A renormalized lower bound for the spin-½ Ising chain with a field along z and a three-spin term

Each site n ∈ ℤ has a spin Sₙ of length ½ (ħ = 1), and

H = Σₙ [−SˣₙSˣₙ₊₁ − 0.5 Sᶻₙ + 0.5 (SˣₙSᶻₙ₊₁Sˣₙ₊₂ + SʸₙSᶻₙ₊₁Sʸₙ₊₂)].

Bound the ground-state energy per site, e, by consistent marginals that a matrix-product tensor compresses.

Bounds are rounded outwards (lower ones down, upper ones up). Gaps come from the printed numbers.

Take the matrix-product state with A(↑) = [[9, 0], [0, 3]] and A(↓) = [[0, 5], [5, 0]]. On the entries 11, 12, 22 of a symmetric M, its transfer map M → ΣAMAᵀ is [[81, 0, 25], [0, 52, 0], [25, 0, 9]], with leading eigenvalue 45 + √1921 ≈ 88.83. Contracting with the fixed point [[0.762, 0], [0, 0.238]] (shown rounded) on both sides gives ⟨SˣₙSˣₙ₊₁⟩ = 0.1425, ⟨Sᶻₙ⟩ = 0.3395 and ⟨SˣₙSᶻₙ₊₁Sˣₙ₊₂ + SʸₙSᶻₙ₊₁Sʸₙ₊₂⟩ = −0.0258, so e ≤ −0.3251. Bond dimension χ = 16 gives e ≤ −0.326865. The best product state found has −0.289446, which puts the correlation energy at about 0.037419. Gaps to −0.326865, in brackets below, are fractions of that.

Minimizing the energy over density matrices of a window whose left and right marginals agree gives e ≥ −0.359 on 3 sites (86%), −0.3294 on 4 (6.8%), −0.3293 on 5 (6.5%), −0.32703 on 6 (0.44%), −0.32703 on 7 (0.44%) and −0.326948 on 8 (0.22%), the last in 15 s.

Beyond six sites, keep only ω = (1⊗W⊗1)ρ(1⊗W⊗1)ᵀ, of side 4χ², where W sends the inner spins to the product of their matrices: ↑↑ → [[81, 0], [0, 9]], ↑↓ → [[0, 45], [15, 0]], ↓↑ → [[0, 15], [45, 0]], ↓↓ → [[25, 0], [0, 25]], and so on. If R and L multiply in one more spin's matrix on the right and on the left, the next length's ω′ ⪰ 0 has tr_right ω′ = (1⊗R)ω(1⊗R)ᵀ and tr_left ω′ = (L⊗1)ω(L⊗1)ᵀ. The state is also averaged over the rotation by π about z, which the six-site ρ must respect. The true state meets all these conditions whatever the tensor, so each entry below is a lower bound on e. A column ends when it stalls, closes the gap or grows costly.

sites | side of ρ | the tensor above | a χ = 3 tensor with energy −0.32661 | a χ = 4 tensor with energy −0.326863
8 | 256 | −0.32703 (0.44%), 0.2 s | −0.326948 (0.22%), 0.7 s | −0.326948 (0.22%), 4 s
12 | 4096 | −0.32702 (0.41%), 0.4 s | −0.326875 (0.027%), 2 s | −0.326871 (0.016%), 20 s
16 | 65536 | −0.32702 (0.41%), 0.8 s | −0.326873 (0.021%), 4 s | −0.326868 (0.0080%), 31 s
24 | 2²⁴ | not run | −0.326873 (0.021%), 7 s | −0.326868 (0.0080%), 62 s

Compression leaves a gap of 0.000003 at best in this table, 28 times smaller than the 0.000083 of eight full sites. A random χ = 2 tensor gives −0.32702 (0.41%) on 12 sites. Altogether −0.326868 ≤ e ≤ −0.326865. The lower bound comes from the table's entry for 24 sites and χ = 4, and the upper from the state with χ = 16, by separate certificates that are not printed.

uncertified mean | optimum on 24 sites, χ = 4 | a trial state of large χ
SˣₙSˣₙ₊₁ | 0.1383 | 0.1383
Sᶻₙ | 0.3440 | 0.3441
SˣₙSᶻₙ₊₁Sˣₙ₊₂ + SʸₙSᶻₙ₊₁Sʸₙ₊₂ | −0.0331 | −0.0331